The vorticity at which a superconducting disc nucleates in a non-uniform field

The linearized Ginzburg–Landau operator H = (−i∇ − A)² acts on the continuum disc r < 1, with ∂ψ/∂r = 0 at r = 1. The field is B = 6 − 4r², plus a line of 2/3 flux quanta at the centre, where ψ vanishes, so A_φ = (2/3)/r + 3r − r³. Which angular factor e^(imφ) has the lowest level E, and what is E?

Bounds, including those on the potential, are rounded outwards (lower ones down, upper ones up). Gaps come from the printed numbers.

The enclosed flux is Φ = 2/3 + 3r² − r⁴ quanta, and sector m has the potential (m − Φ)²/r². Since 2/3 ≤ Φ ≤ 8/3, any m < 0 or m > 3 has a higher potential everywhere than the nearer of those two, and can't be lowest. Put x = r² and write the radial function as r^|m − 2/3| f(x). For f > 0 obeying the boundary conditions, a sector's lowest level lies within the range of Hf/f (Barta). When its numerator and denominator are expanded in x^j(1 − x)^(n − j), with n the larger degree, Hf/f is a weighted mean of the ratios of their coefficients. Numerical solutions suggest separating the sectors at 2.061.

The potential alone exceeds 7.1 for m = 0.

m = 2: Hf = [−12x f″ − 28f′ − (24 − 35x + 18x² − 3x³)f]/3, with f′(1) = −(2/3)f(1).
  f = 112 − 120x + 93x² − 55x³ + 24x⁴ − 7x⁵ + x⁶, f′ = −120 + 186x − 165x² + 96x³ − 35x⁴ + 6x⁵,
  Hf/f = (672 − 640x + 132x² + 927x³ − 1875x⁴ + 1749x⁵ − 866x⁶ + 233x⁷ − 39x⁸ + 3x⁹)/(336 − 360x + 279x² − 165x³ + 72x⁴ − 21x⁵ + 3x⁶).
The ratios are 672/336 ≈ 2.000, 5408/2664 ≈ 2.030, 19204/9495 ≈ 2.023, 40379/19932 ≈ 2.026, 55291/27117 ≈ 2.039, 50771/24765 ≈ 2.050, 31148/15168 ≈ 2.054, 12328/6003 ≈ 2.054, 2864/1392 ≈ 2.057, 296/144 ≈ 2.056, all below 2.061.

m = 1: Hf = [−12x f″ − 16f′ − (6 − 29x + 18x² − 3x³)f]/3, with f′(1) = −(1/6)f(1).
  f = 239 − 182x + 161x² − 89x³ + 35x⁴ − 9x⁵ + x⁶, f′ = −182 + 322x − 267x² + 140x³ − 45x⁴ + 6x⁵,
  Hf/f = (1478 − 993x + 134x² + 1916x³ − 3355x⁴ + 2698x⁵ − 1164x⁶ + 296x⁷ − 45x⁸ + 3x⁹)/(717 − 546x + 483x² − 267x³ + 105x⁴ − 27x⁵ + 3x⁶).
The ratios are 1478/717 ≈ 2.0614, 12309/5907 ≈ 2.0838, 45398/21927 ≈ 2.0704, 99202/48054 ≈ 2.0644, 141575/68412 ≈ 2.0694, 136071/65520 ≈ 2.0768, 87632/42162 ≈ 2.0785, 36400/17559 ≈ 2.0730, 8864/4290 ≈ 2.0662, 968/468 ≈ 2.0684, all above 2.061.

m = 3: Hf = [−12x f″ − 40f′ − (42 − 41x + 18x² − 3x³)f]/3, with f′(1) = −(7/6)f(1).
  f = 22 − 30x + 19x² − 5x³, f′ = −30 + 38x − 15x²,
  Hf/f = (276 + 186x − 1464x² + 1595x³ − 637x⁴ + 147x⁵ − 15x⁶)/(66 − 90x + 57x² − 15x³).
The ratios are 276/66 ≈ 4.18, 1842/306 ≈ 6.02, 3606/597 ≈ 6.04, 3119/633 ≈ 4.93, 1364/387 ≈ 3.52, 388/129 ≈ 3.01, 88/18 ≈ 4.89, all above 2.061.

So the ground state has m = 2. Polynomials fitted to flatten Hf/f about the numerical energies, checked exactly, for it and for m = 1, which lies about 0.0271 higher:
degree | E ≥ | E ≤ | m = 1 level ≥ | ≤ | E's gap/splitting | seconds
3 | 1.66 | 2.38 | 1.88 | 2.23 | 27 | 0.02
4 | 1.98 | 2.10 | 2.041 | 2.098 | 4.4 | 0.03
6 | 2.0434 | 2.0451 | 2.07090 | 2.07178 | 0.063 | 0.04
8 | 2.044243 | 2.044258 | 2.0713415 | 2.0713499 | 5.5e-4 | 0.05
11 | 2.0442505166 | 2.0442505237 | 2.0713456872 | 2.0713456913 | 2.6e-7 | 0.07

The candidate sectors' lowest levels are about 8.285 (m = 0), 2.07135 (m = 1), 2.04425 (m = 2) and 4.487 (m = 3).

The lowest sector as B is scaled, with the flux line fixed:
factor | m | lower | upper
0.3 | 1 | 0.6032 | 0.6033
0.55 | 1 | 0.8162 | 0.8163
0.85 | 1 | 1.5337 | 1.5338
1 | 2 | 2.0442 | 2.0443
1.1 | 2 | 2.0858 | 2.0859